Do 2sσ and 3dσ cross in AlN¹⁹⁺?

An electron in ℝ³ has H = −½Δ − 13/r_A − 7/r_B in atomic units, with A and B fixed R apart. In ξ = (r_A+r_B)/R and η = (r_B−r_A)/R, the level 2sσ has axial angular momentum m = 0, one node in ξ and no node in η, and 3dσ has m = 0, no node in ξ and 2 nodes in η (the names are those of the united atom). Are their energies E(R) ever equal?

Bounds are rounded outwards (lower ones down, upper ones up). The column "apart by at least" and the percentage come from the printed bounds.

2sσ starts from charge 20's 2s as −50 + (9100/3)R². At large R, 2sσ becomes A's n = 2 parabolic state with n₁ = 1, n₂ = 0, at −169/8. There it is about −169/8 − 7/R + 21/(13R²).
3dσ starts from charge 20's 3d as −200/9 − (2080/81)R². 1sσ, 2pσ and 3dσ never cross, so at large R they end at −169/2 (n = 1 on A), −49/2 (n = 1 on B) and −169/8 (n = 2 on A), 3dσ with parabolic numbers n₁ = 0, n₂ = 1. There it is about −169/8 − 7/R − 21/(13R²).
These series put 2sσ lower at small R and 3dσ lower at large R.

With E = −2p²/R², 2r_Ar_B(H−E) is the sum of X = −∂(ξ²−1)∂ + p²(ξ²−1) − 20Rξ on ξ > 1 and Y = −∂(1−η²)∂ + p²(1−η²) − 6Rη on |η| < 1. 2sσ pairs X's second eigenvalue α with Y's lowest β, and 3dσ the lowest with the third. As α + β grows with p and vanishes at the level, a level is above a trial energy exactly when its α + β > 0 there. On Laguerre and Legendre series, X and Y are diagonal plus a sum of squares. Dropping the squares beyond a cut gives exact floors under α and β, and zeroing the coefficients beyond it gives ceilings.
At R = 0.4 and p = 1.55, 2sσ has α ≤ −1.1 and β ≤ 0.5, so α + β ≤ −0.6; 3dσ has α ≥ −7.0 and β ≥ 7.2, so α + β ≥ 0.2. So 2sσ < −2(1.55/0.4)² < 3dσ.
At R = 0.6 and p = 2.35, 2sσ has α ≥ −0.4 and β ≥ 0.8, so α + β ≥ 0.4; 3dσ has α ≤ −9.1 and β ≤ 9.0, so α + β ≤ −0.1. So 3dσ < −2(2.35/0.6)² < 2sσ.
Hence they cross between 0.4 and 0.6. At 0.6, cuts at N Laguerre and L Legendre terms give:
N | L | 3dσ | 2sσ | apart by at least | time
3 | 4 | [−39.4, −30.5] | [−30.3, −29.4] | 0.2 | 10 ms
3 | 6 | [−31.63, −31.47] | [−29.54, −29.52] | 1.93 | 9 ms

Bisecting [0.4, 0.6], with cuts that enclose each level to 1/30 of their difference before rounding:
R | 2sσ | 3dσ | lower | N, L (each the larger of the two levels')
0.5 | [−30.71, −30.69] | [−30.35, −30.34] | 2sσ | 3, 7
0.55 | [−30.09, −30.07] | [−31.05, −31.04] | 3dσ | 3, 7
0.52 | [−30.45, −30.43] | [−30.67, −30.65] | 3dσ | 3, 7
0.51 | [−30.572, −30.569] | [−30.510, −30.508] | 2sσ | 4, 7
0.515 | [−30.507, −30.505] | [−30.587, −30.584] | 3dσ | 4, 7
0.512 | [−30.5440, −30.5438] | [−30.5395, −30.5393] | 2sσ | 5, 8
0.514 | [−30.520, −30.517] | [−30.571, −30.569] | 3dσ | 4, 8
0.513 | [−30.532, −30.530] | [−30.555, −30.554] | 3dσ | 4, 8
A crossing lies in [0.512, 0.513], a range of 0.20%. The product RE falls as R grows, by the virial theorem, so the energy there is between 0.513×(−30.531)/0.512 ≥ −30.60 and 0.512×(−30.543)/0.513 ≤ −30.48, using long cuts for 2sσ's floor at 0.513 and its ceiling at 0.512.

There, uncertified, 2sσ has kinetic energy 23.9, ⟨ξ⟩ = 1.73 and ⟨η⟩ = 0.73 in its eigenfunctions of X and Y, and 3dσ has 38.4, 1.38 and −0.06, so the slopes differ by 14.5/0.512 ≈ 28. Both have m = 0, yet the non-crossing rule fails, because α is a further conserved quantity: about −0.688 for 2sσ and −8.14 for 3dσ.

Since RE falls, on a stretch [x, y] the difference 2sσ − 3dσ is at least (y × 2sσ's floor at y − x × 3dσ's ceiling at x)/y:
on [1.09, 1.2], (1.09×29.1 − 1.2×26.1)/1.2 ≥ 0.332;
on [0.98, 1.09], (0.98×30 − 1.09×26.5)/1.09 ≥ 0.472;
on [0.87, 0.98], (0.87×30.9 − 0.98×26.9)/0.98 ≥ 0.531;
on [0.773, 0.87], (0.773×31.4 − 0.87×27.5)/0.87 ≥ 0.399;
on [0.698, 0.773], (0.698×31.7 − 0.773×28.1)/0.773 ≥ 0.524;
on [0.643, 0.698], (0.643×31.6 − 0.698×28.7)/0.698 ≥ 0.410;
on [0.604, 0.643], (0.604×31.5 − 0.643×29.2)/0.643 ≥ 0.389;
on [0.6, 0.604], (0.6×31.4 − 0.604×29.5)/0.604 ≥ 1.69.
That excludes a crossing from 0.6 to 1.2.